The monomer–dimer gas on the bow-tie lattice with two types of bond

The infinite bow-tie lattice has sites A and B in each cell (r₁,r₂). With a bare letter meaning cell 0, the bonds of type 1 are the translates of A–A(1,0), A–B and A–B(0,−1); those of type 2 are the translates of A–B(−1,0) and A–B(−1,−1). Dimers cover bonds, no two sharing a site, with activity 2z on type 1 and z on type 2, where z = 1/4. Bound the pressure p = lim (ln Z)/N per site.

Bounds are rounded outwards (lower ones down, upper ones up). Gaps and percentages come from the printed numbers.

By Heilmann–Lieb the matching polynomial's roots are real, with squares x ≤ 4×9 = 36, as a path continues along bonds of total weight at most 9. So p is the mean of g(x) = ½ ln(1 + (1/4)x), whose derivatives alternate in sign. By Godsil, ⟨xᵏ⟩ counts closed walks of length 2k on the tree of self-avoiding paths, each outward step weighted by its activity over z.

From A, the paths of 1, 2, … steps weigh 10, 58, 354, 2130, 12450, and the closed walks of 2, 4, … steps 10, 10² + 2×2×8 + 2×2×4 + 2×5 = 158, 10³ + 2×10×58 + 2×2×8² + 2×2×4² + 2×5² + 354 = 2884, then 56566 and 1158908.
From B, the paths of 1, 2, … steps weigh 6, 50, 290, 1714, 10290, and the closed walks of 2, 4, … steps 6, 6² + 2×2×8 + 2×9 = 86, 6³ + 2×6×50 + 2×2×8² + 2×9² + 290 = 1524, then 29558 and 602588.
With two rings of 3 bonds per cell, of total weight 8, the mean first departs from that on the tree of all non-reversing paths at k = 3: 2228 − 6×8/2 = 2204.

For k = 0, 1, …, the moments mₖ = ⟨xᵏ⟩ begin 1, 8, 122, 2204, 43062, 880748, 18567092, 399935544. The means of (36 − x)xᵏ begin 28, 166, 2188, 36282, 669484, 13139836.

A Gauss, Radau or Lobatto rule replaces the spectrum by a few weighted nodes with the same moments up to order K, fixing none, one or both ends of x's range as nodes. The others are the roots of a polynomial that is orthogonal under the weight which vanishes at those ends. The rule integrates a Hermite interpolant of g, whose remainder has one sign, so rules with a node at 0 give lower bounds and the others upper bounds.
K = 1: Lobatto gives (7/9) g(0) + (2/9) g(36), so p ≥ 0.255.
   Gauss gives g(8), so p ≤ 0.550.
K = 2: Radau gives (29/61) g(0) + (32/61) g(61/4), so p ≥ 0.412.
   Radau gives (392/421) g(83/14) + (29/421) g(36) ≈ 0.4232 + 0.0793, so p ≤ 0.503.
K = 3: Lobatto gives 0.4279 g(0) + 0.5519 g(1094/83) + 0.02015 g(36) ≈ 0 + 0.402 + 0.023, so p ≥ 0.425.
   Gauss, from the roots of 29x² − 614x + 1374, gives 0.6608 g(2.543) + 0.3392 g(18.63) ≈ 0.163 + 0.294, so p ≤ 0.457.
K = 4: Radau, from the roots of 687x² − 18902x + 98987, gives 0.3191 g(0) + 0.4422 g(7.036) + 0.2387 g(20.48) ≈ 0 + 0.224 + 0.216, so p ≥ 0.440.
   Radau, from the roots of 8427x² − 163172x + 308867, gives 0.618605 g(2.1264) + 0.375498 g(17.237) + 0.00589705 g(36) ≈ 0.1319 + 0.3134 + 0.0068, so p ≤ 0.453.
K = 5: Lobatto, from the roots of 23759x² − 610564x + 2854759, gives 0.2974 g(0) + 0.43004 g(6.1450) + 0.27086 g(19.553) + 0.001700 g(36) ≈ 0 + 0.20012 + 0.24011 + 0.00196, so p ≥ 0.4421.
   Gauss, from the roots of 6317x³ − 212992x² + 1739877x − 1856660, gives 0.4959 g(1.252) + 0.32695 g(10.874) + 0.177101 g(21.5913) ≈ 0.06752 + 0.21470 + 0.16435, so p ≤ 0.4466.

Gaps are relative to the last row's midpoint, p ≈ 0.445, and K = 9 is skipped.
K | p ≥ | p ≤ | gap/p
6 | 0.4442 | 0.4460 | 0.40%
7 | 0.44448 | 0.44517 | 0.16%
8 | 0.44479 | 0.44508 | 0.065%
10 | 0.444884 | 0.444932 | 0.011%
11 | 0.444890 | 0.444910 | 0.0045%
These rules and 11 exact moments took 0.5 s. The Mayer series begins 1 − 61/32 + 551/96 − 21531/1024 ≈ −16.19, with growing terms. At K = 8, knowing only x ≤ 72 gives p ≤ 0.44513, and having no ceiling p ≤ 0.44517, which multiply the gap by 1.2 and 1.3.

The covered share of the sites is ρ = ⟨zx/(1 + zx)⟩. Its derivatives in x alternate too, and the rules without the top node are Padé approximants. These are the first few.
ρ ≤ 8z/(1 + 8z) ≤ 0.6667
ρ ≥ 32z/(4 + 61z) ≥ 0.4155
ρ ≤ (232z + 1374z²)/(29 + 614z + 1374z²) ≤ 0.5361
ρ ≥ (5496z + 67402z²)/(687 + 18902z + 98987z²) ≥ 0.4816
ρ ≤ (50536z + 933262z² + 1856660z³)/(6317 + 212992z + 1739877z² + 1856660z³) ≤ 0.5067
K = 11 gives 0.49868 ≤ ρ ≤ 0.49886. The Bethe approximation, which ignores rings, gives p ≈ 0.4459, and that lies 0.22% of p above the upper bound.